Spin conditions in density-matrix bounds: AlSi⁻, (6e, 6o)

The bond length is set to 2.31 Å. H is the Coulomb Hamiltonian of 6 electrons in the 6 natural orbitals of a CASSCF/cc-pVDZ solution, averaged equally over ³B₂ and ¹A₁, with 11 inner orbitals (7 a₁, 2 b₁, 2 b₂) kept full. This finite model is defined by its integrals in double precision, and its lower bounds say nothing about the continuum.

Orbitals (C2v labels; main atomic weights):
1 (a₁): nonbonding σ; Al 3s 49%, Si 3p 23%
2 (b₁): π; Si 3p 58%, Al 3p 41%
3 (b₂): π; Si 3p 60%, Al 3p 39%
4 (a₁): σ; Si 3p 49%, Al 3p 36%
5 (b₁): π*; Al 3p 57%, Si 3p 42%
6 (b₂): π*; Al 3p 60%, Si 3p 39%

The determinant Φ with occupations |221100⟩ and unpaired spins up lies at −530.7626 hartree. E is H's lowest triplet eigenvalue, in millihartree (mEh) from there, and −E will be called the correlation energy. How much does each way of imposing the spin tighten the lower bound, and can the bounds order the triplet and the singlet of this H?

Energy bounds are rounded outwards (lower ones down, upper ones up). The gaps and percentages that follow come from the printed numbers.

⟨H⟩ is linear in the one- and two-electron density matrices (the moments), so its minimum under conditions that every state obeys is a lower bound, here certified in interval arithmetic. The minimizing moments are called the optimum. With annihilators a, occupations n = a†a and their total N, ⟨B†B⟩ ≥ 0 for any linear combination B of monomials aa (D), a†a† (Q) or a†a (G). For aaa (T1) or a†aa (T2), the three-electron terms cancel in ⟨B†B + BB†⟩ ≥ 0. T2′ is ⟨B†B + CC†⟩ ≥ 0, where C is of type a†aa and B adds single annihilators to it.

Full CI (48 ³B₂ functions) gives a state Ψ with the leading weights |221100⟩ 0.883, |201120⟩ 0.029, |111210⟩ 0.020, |120201⟩ 0.020, |210111⟩ 0.015, |021102⟩ 0.0080 and occupations 1.919, 1.893, 0.966, 1.034, 0.116, 0.071. Another triplet lies only about 1.2 mEh higher, so an optimum may resemble a mixture of states more than Ψ. Ψ proves E ≤ −49.664 and is numerically exact, so a lower bound's gap to that is its own slack. The lowest singlet (¹A₁, led by |222000⟩ 0.759, |121101⟩ 0.034) is at most −43.560, the lowest quintet (⁵B₂, led by |211110⟩ 0.929, |110211⟩ 0.034) is at most 10.2 and the lowest septet (⁷A₁, led by |111111⟩ 1.00) is at most 95.7.

With only ⟨X(N − 6)⟩ = 0, for X = 1 or a†a, every spin is admitted. ⟨X(S_z − 1)⟩ = 0 admits every S ≥ 1. ⟨S²⟩ = 2 on spin-averaged moments admits mixtures, such as 2/3 singlet and 1/3 quintet (2/3×0 + 1/3×6 = 2). Those trial states give 2/3×(−43.560) + 1/3×10.2 ≈ −25.6, which is above E, so this mixture does no harm. One can also fix ⟨S²⟩ together with any S_z of the triplet. In the top component, S_z = 1, which is Ψ's and has 4 ↑ and 2 ↓ electrons, ⟨S₋S₊⟩ = 2 − 1×2 = 0, so ⟨XS₊⟩ = 0 as well.

Lower bounds on E, with gaps over the correlation energy:
imposed | moments | DQG | DQG+T1 | DQG+T1+T2′ | seconds | ⟨S²⟩ at DQG
no spin | 120 | −78.3 (58%) | −64.16 (29%) | −54.78 (10%) | 0.06/0.1/0.3 | 1.90
S², averaged | 120 | −78.2 (57%) | −63.40 (28%) | −54.61 (10%) | 0.06/0.1/0.3 | 2.00
S_z = 1 alone | 276 | −60.76 (22%) | −54.04 (8.8%) | −51.258 (3.2%) | 0.1/0.2/1.1 | 2.31
S², S_z = 0 | 276 | −77.3 (56%) | −62.55 (26%) | −54.30 (9.3%) | 0.1/0.2/1.0 | 2.00
S², S_z = 1, S₊ | 276 | −59.33 (19%) | −53.64 (8.0%) | −50.800 (2.3%) | 0.1/0.3/1.1 | 2.00

The top component closes 66% of the averaged DQG gap.

With S_z = 1 alone, the DQG optimum breaks ⟨XS₊⟩ = 0 for X = a†₂↓a₂↑.
term of XS₊ | Ψ | that optimum
a†₁↑a†₂↓a₂↑a₁↓ | −0.006 | 0.001
n₂↓ − n₂↑n₂↓ | 0.017 | 0.045
a†₂↓a†₃↑a₃↓a₂↑ | −0.002 | 0.036
a†₂↓a†₄↑a₄↓a₂↑ | 0.001 | 0.023
a†₂↓a†₅↑a₅↓a₂↑ | −0.011 | −0.001
a†₂↓a†₆↑a₆↓a₂↑ | 0.002 | 0.005
sum | 0.001 (0 before rounding) | 0.109

Even in the top component, the DQG optimum violates T1, for example on orbitals 1 [nonbonding σ] and 5, 6 [π*]. For B = a₆↑a₅↑a₁↓ (braces are anticommutators), {B†, B} = n₁↓n₅↑n₆↑ + (1−n₁↓)(1−n₅↑)(1−n₆↑) = 1 − n₁↓ − n₅↑ − n₆↑ + n₁↓n₅↑ + n₁↓n₆↑ + n₅↑n₆↑ has the mean 0.007 in Ψ, but −0.011 in that optimum. Alone, this inequality gives E ≥ −59.16, closing 1.8% of the gap.

There too, the DQG optimum violates T2, for example on orbitals 2, 3 [π] and 5, 6 [π*]. Take B₁ = a†₃↑a₂↓a₂↑ and B₂ = a†₆↑a₅↑a₂↓.
rounded mean of | Ψ | DQG
{B₁†, B₁} = n₂↑n₂↓(1−n₃↑) + (1−n₂↑)(1−n₂↓)n₃↑ = n₃↑ + n₂↑n₂↓ − n₂↑n₃↑ − n₂↓n₃↑ | 0.053 | 0.058
{B₂†, B₂} = n₂↓n₅↑(1−n₆↑) + (1−n₂↓)(1−n₅↑)n₆↑ | 0.032 | 0.012
{B₁†, B₂} = −[n₂↓ + (1−n₂↓)]a†₂↑a†₆↑a₅↑a₃↑ = −a†₂↑a†₆↑a₅↑a₃↑ | −0.036 | −0.044
In the last column the cross term's size exceeds the Cauchy–Schwarz limit √(0.058×0.012) = 0.026. For B = B₁ + B₂, ⟨B†B + BB†⟩ = 0.058 + 0.012 − 2×0.044 = −0.018, against 0.013 in Ψ. Alone, this 2×2 block gives E ≥ −59.24, closing 0.9% of the gap.

With averaged moments, the DQG optimum violates T1, for example on orbitals 3 [π] and 6 [π*]. For B = a₆↑a₃↓a₃↑, {B†, B} = n₃↑n₃↓n₆↑ + (1−n₃↑)(1−n₃↓)(1−n₆↑) = 1 − n₃↑ − n₃↓ − n₆↑ + n₃↑n₃↓ + n₃↑n₆↑ + n₃↓n₆↑ has the mean 0.025 in the averaged Ψ, but −0.039 in that optimum.

The singlet is bounded with averaged moments and ⟨S²⟩ = 0. With the top component's bounds and the two trial energies, that encloses its height above the triplet.
conditions | singlet ≥ | at least | at most
DQG | −60.99 | −60.99 − (−49.664) = −11.326 | −43.560 − (−59.33) = 15.770
DQG+T1 | −52.05 | −52.05 − (−49.664) = −2.386 | −43.560 − (−53.64) = 10.080
DQG+T1+T2′ | −45.384 | −45.384 − (−49.664) = 4.280 | −43.560 − (−50.800) = 7.240
DQG+T1+T2′ proves that the triplet is the lower of the two in these orbitals, and the last rung pins the splitting to a width of 2.960, or 48% of the trial energies' difference.